The saturation field of the Hubbard model on a chain with triangles, four-rings and four sites per cell

Spin-½ electrons move on an infinite one-dimensional lattice with sites A, B, C and D in each cell. Each cell's bonds, with the far end's cell offset in brackets, are of five types:
  α: A–C, A–D
  β: B–C, B–D(1)
  γ: C–D
  δ: C–D(1)
  ζ: D–C(1)
Coordination numbers are 2 for A and B, and 5 for C and D.

  H = −Σ_bonds t T_ij + Σ_sites U d_i,

with T_ij = Σ_σ (c†_iσ c_jσ + h.c.), n_i = n_i↑ + n_i↓ and d_i = n_i↑ n_i↓. Here t = 1 and U = 4. There is n = 1 electron per site. A field adds −ω times the total Sᶻ. What is the least ω = ω_c at which the state with all spins up is a ground state?

Bounds are rounded outwards (lower ones down, upper ones up), and Lanczos's values of Δ up; a tiny safety margin can shift even round values. Percentages come from the printed bounds.

A lower bound on ω_c. The polarized state cannot hop, and is an eigenstate of H with energy 0 per site. If one flipped spin changes H by Δ, a dilute gas of them wins for ω < −Δ. Apply S⁻_C − S⁻_D, summed over the cells R with phase exp(ikR) at k = 0. Lanczos's recursion from this state has the diagonal elements 0, 4, 4, 4, 4 and squared couplings 16, 17.25, 3463/276, ≈11.208. Numbers marked ≈ are rounded from exact fractions, which the later steps use. Two vectors give Δ = 2 − √(4 + 16) ≤ −2.4721, and further ones −3.2684, −3.5108 and −3.5840.
A larger basis has every configuration, up to translation, that H reaches in a few steps from a flip within one site. With 144 of them, the lowest Δ is about −3.622 at k = 0, −3.527 at π/6, −3.259 at π/3, −2.881 at π/2, −2.586 at 2π/3, −2.704 at 5π/6 and −2.768 at π. At k = 0 the proved bounds are:
steps | configurations | ω_c is at least
1 | 18 | 2.5712
2 | 46 | 3.3620
3 | 80 | 3.5571
4 | 110 | 3.6071
6 | 174 | 3.6261
9 | 272 | 3.6280
Going on to 366 configurations adds nothing at this precision.
The flip can also fall apart. A hole at k = 0 changes H by at most −3.0000, and a distant down electron at k = 0 by at most 0.0000, so ω_c ≥ 3, which is no better.

An upper bound. Spread the terms of one cell of H − ωSᶻ − μ Σ n_i over equivalent places in a cluster operator h, or in several (I, II, …). The whole is then a positive sum of symmetric copies of these, so if all spins up is lowest in each, it is an exact ground state. The table has the least ω for which this was proved, with each type of term's total shared equally and with the shares optimized. In equal sharing, each of several clusters counts once for every symmetric copy that it has per cell. The equivalent sites are C ~ D. Sites are named by position, so B1 is site B of cell 1.
row | sites | bonds | equal weights | optimized | excess over 3.628 | seconds
(a) | A0 C0 D0; B0 C0 D1; C0 D0 C1 | 2α 1γ; 2β 1δ; 1γ 1ζ | 9.391 | 4.727 | 30% | 0.3
(b) | A0 C0 D0; B0 C0 D1; A0 D0 C1 | 2α 1γ; 2β 1δ; 1α 1ζ | 7.338 | 4.992 | 38% | 0.3
(c) | A0 B0 C0 D0; C0 D0 C1 D1 | 2α 1β 1γ; 2γ 1δ 1ζ | 7.407 | 5.016 | 38% | 0.2
(d) | A0 B0 C0 D0; B0 C0 D1 C2 | 2α 1β 1γ; 2β 1δ 1ζ | 5.567 | 4.648 | 28% | 0.4
(e) | A0 B0 C0 D0 D1; B0 C0 D0 C1 D1 | 2α 2β 1γ 1δ; 2β 2γ 1δ 1ζ | 8.773 | 4.386 | 21% | 0.6
(f) | A0 B0 C0 D0 D1; B0 A1 C1 D1 C2 | 2α 2β 1γ 1δ; 2α 1β 1γ 1ζ | 5.883 | 4.524 | 25% | 0.9
(g) | A0 B0 C0 D0 C1 D1 | 2α 2β 2γ 1δ 1ζ | 4.427 | 4.305 | 19% | 0.5
(h) | B0 C0 A1 C1 D1 C2 | 2α 2β 1γ 1δ 1ζ | 5.731 | 4.226 | 16% | 0.6
(i) | A0 B0 C0 D0 A1 C1 D1 | 4α 2β 2γ 1δ 1ζ | 4.376 | 4.297 | 18% | 2
(j) | B0 C0 D0 A1 C1 D1 C2 | 2α 2β 2γ 1δ 2ζ | 5.757 | 4.091 | 13% | 3

Row (c), with sites numbered from 1 as listed, has bonds α 13 14, β 23, γ 34 in I and γ 12 34, δ 14, ζ 23 in II. At ω = 5.02 and μ = 1.536, take
  h on I = −1.015 T_13 − 0.985 T_14 − 2 T_23 − 0.28 T_34 + 4 d_1 + 4 d_2 + 0.84 d_3 − 0.018 d_4 − 1.536 n_1 − 1.536 n_2 − 0.399 n_3 + 0.127 n_4 − 5.02 Sᶻ_1 − 5.02 Sᶻ_2 − 2.683 Sᶻ_3 − 0.775 Sᶻ_4.
  h on II = −0.72(T_12 + T_34)/2 − T_14 − T_23 + 3.589(d_1 + d_4)/2 + 3.589(d_2 + d_3)/2 − 1.4(n_1 + n_4)/2 − 1.4(n_2 + n_3)/2 − 3.291(Sᶻ_1 + Sᶻ_4)/2 − 3.291(Sᶻ_2 + Sᶻ_3)/2.
All spins up has −10.093 and −6.091. With Sᶻ lower by ½, 1, 3/2, … the lowest levels exceed that by about 0.0009, 0.002, 0.003, 0.57, 4.03, 6.18, 10.29, 13.50 on I; 0.16, 0.001, 0.53, 0.69, 2.17, 3.29, 5.10, 6.58 on II. So ω_c ≤ 5.02. The table's 5.016 has a separate certificate, not shown, with less rounded coefficients.

Row (g) has bonds α 13 14, β 23 26, γ 34 56, δ 36, ζ 45. At ω = 4.31 and μ = 0.866, take
  h = −1.001 T_13 − 0.999 T_14 − 1.006 T_23 − 0.994 T_26 − 0.634 T_34 − 0.366 T_56 − T_36 − T_45 + 4 d_1 + 4 d_2 + 2.475 d_3 + 2.319 d_4 + 1.537 d_5 + 1.669 d_6 − 0.866 n_1 − 0.866 n_2 − 0.476 n_3 − 0.584 n_4 − 0.393 n_5 − 0.279 n_6 − 4.31 Sᶻ_1 − 4.31 Sᶻ_2 − 2.629 Sᶻ_3 − 2.306 Sᶻ_4 − 1.68 Sᶻ_5 − 2.005 Sᶻ_6.
All spins up has −12.084. The levels exceed that by about 0.001, 0.003, 0.21, 0.91, 1.44, 2.90, 3.93, 6.46, 9.02, 11.58, 14.71, 17.24. So ω_c ≤ 4.31. The table's 4.305 has a separate certificate.

Row (h) has bonds α 34 35, β 12 15, γ 45, δ 25, ζ 56. At ω = 4.23 and μ = 1.028, take
  h = −0.972 T_34 − 1.028 T_35 − 0.972 T_12 − 1.028 T_15 − T_45 − T_25 − T_56 + 4 d_3 + 4 d_1 + 0.91 d_2 + 0.91 d_4 + 5.361 d_5 + 0.819 d_6 − 1.028 n_3 − 1.028 n_1 − 0.001 n_2 − 0.001 n_4 − 1.906 n_5 − 0.148 n_6 − 4.23 Sᶻ_3 − 4.23 Sᶻ_1 − 1.541 Sᶻ_2 − 1.541 Sᶻ_4 − 4.185 Sᶻ_5 − 1.193 Sᶻ_6.
All spins up has −12.572. The levels exceed that by about 0.001, 0.002, 0.20, 0.63, 1.24, 1.87, 3.31, 5.89, 8.23, 10.49, 14.50, 16.92. So ω_c ≤ 4.23. The table's 4.226 has a separate certificate.

Row (j) is best, and equal weights reach only 4.376. Result: 3.628 ≤ ω_c ≤ 4.091. So no larger complex can lie more than 0.463 per flip below the best of the trial states. The upper bound comes from row (j), by a separate certificate that is not shown.